Is ClBO linear or bent?

Let ρ be the departure of the Cl–B–O angle of ClBO from 180°, in radians, and model the bend as motion in a whole plane with radius ρ. In cm⁻¹,

H = −3.9∇² + V, V = 10476ρ² + 851ρ⁴.

V was fitted to CCSD(T)/def2-TZVPP energies along a relaxed scan to ρ = 0.8 (rms error 2 cm⁻¹), and K = 3.9 comes from the mass-weighted length of that path's inner part; the rounded numbers define H. Its levels E(n, ℓ) have n radial nodes and angular momentum ℓ. Bound γ = 1 − 4[E(0,1) − E(0,0)]/[E(1,0) − E(0,0)], which is −1 for a harmonic linear molecule and +1 for a rigidly bent one. All claims are about this model, not about experiment.

Bounds, including derived ones, are rounded outwards (lower ones down, upper ones up). Slacks come from the printed numbers.

V is lowest at 180°, with harmonic quantum 2√(3.9·10476) = 404.3. Put t = ρ². The uncertainty relation in sector ℓ is ⟨−∇²⟩⟨t⟩ ≥ (ℓ + 1)², so a line under V(t) gives a bound. V exceeds its tangent at t = b by 851(t − b)². For ℓ = 0, b = 0.02 gives −0.340 + 2√(3.9·10510.04), so E(0,0) ≥ 404.57. For ℓ = 1, b = 0.04 gives −1.362 + 4√(3.9·10544.08), so E(0,1) ≥ 809.77. For ℓ = 2, b = 0.06 gives −3.064 + 6√(3.9·10578.12), so E(0,2) ≥ 1215.61.

From above, the radial function ρ^p exp(−kt) has ⟨tʲ⟩ = (p + 1)…(p + j)/(2k)ʲ and kinetic energy 2Kk(1 + ℓ²/p), or 2Kk at ℓ = 0. For ℓ = 0, p = 0 and k = 26 give kinetic energy 202.80000 and ⟨V⟩ = 201.46154 + 0.62944, so E(0,0) ≤ 404.8910. For ℓ = 1, p = 1 and k = 26 give kinetic energy 405.60000 and ⟨V⟩ = 402.92308 + 1.88831, so E(0,1) ≤ 810.4114. For ℓ = 2, p = 2 and k = 26.1 give kinetic energy 610.74000 and ⟨V⟩ = 602.06897 + 3.74774, so E(0,2) ≤ 1216.5568.

Barta's bound, the least local energy Hψ/ψ of a nodeless radial function, can follow the shape of V. The function exp(−26.8663t)(1 + 1.17t)^0.78 has local energy

(404.878 + 948.653t + 485.06t² + 918.054t³ + 1164.93t⁴)/(1 + 1.17t)²,

which dips to 404.8777 at t = 0 and 404.8775 at t = 0.035. The table gives its minimum, checked by Sturm's theorem, and each bound's slack, which is its distance to the opposite bound in the last row of the final table, relative to the zero-point energy 404.9.

ℓ | Barta's function | bound | slack | slack of the tangent | slack from above
0 | exp(−26.8663t)(1 + 1.17t)^0.78 | 404.877 | 0.0034% | 0.079% | 6.9×10⁻⁵%
1 | ρ exp(−27.424t)(1 + 0.725t)^2 | 810.377 | 0.0081% | 0.16% | 0.00037%
2 | ρ² exp(−28.494t)(1 + 0.431t)^5.8 | 1216.524 | 0.0076% | 0.23% | 0.00052%

E(1,0) has a node, so Barta's bound does not reach it. Write V = −8.007059 + 10641.094ρ² + 851(ρ² − 0.097)², and replace the square of R = ρ² − 0.097 by RPR ≤ R², where P projects on N states of the oscillator in front, as Bazley and Fox do. That lowers every level and leaves a finite matrix. With Ritz values from above, in N + 1 states:

N | E(0,0) | E(0,1) | E(0,2) | E(1,0) | γ | time
1 | [404.58, 404.90] | [809.78, 810.42] | [1215.62, 1216.56] | [1214.6, 1217.2] | [−1.005, −0.992] | 10 ms
2 | [404.89071, 404.89073] | [810.40991, 810.40993] | [1216.5547, 1216.5548] | [1215.9, 1217.2] | [−1.0001, −0.9968] | 8 ms
3 | [404.89072, 404.89073] | [810.40992, 810.40993] | [1216.5547, 1216.5548] | [1217.1817, 1217.1818] | [−0.996917, −0.996915] | 9 ms

So in this model ClBO is close to the linear limit. E(1,0) − E(0,2), which is zero for an oscillator, lies in [0.62690, 0.62710]; first order in 851ρ⁴ gives 2·851·3.9/10476 = 0.634.

Gaps and ratios use the printed bounds unless stated. Intermediate decimals and uncertified values are each rounded from full precision. The verdict uses the row N = 3.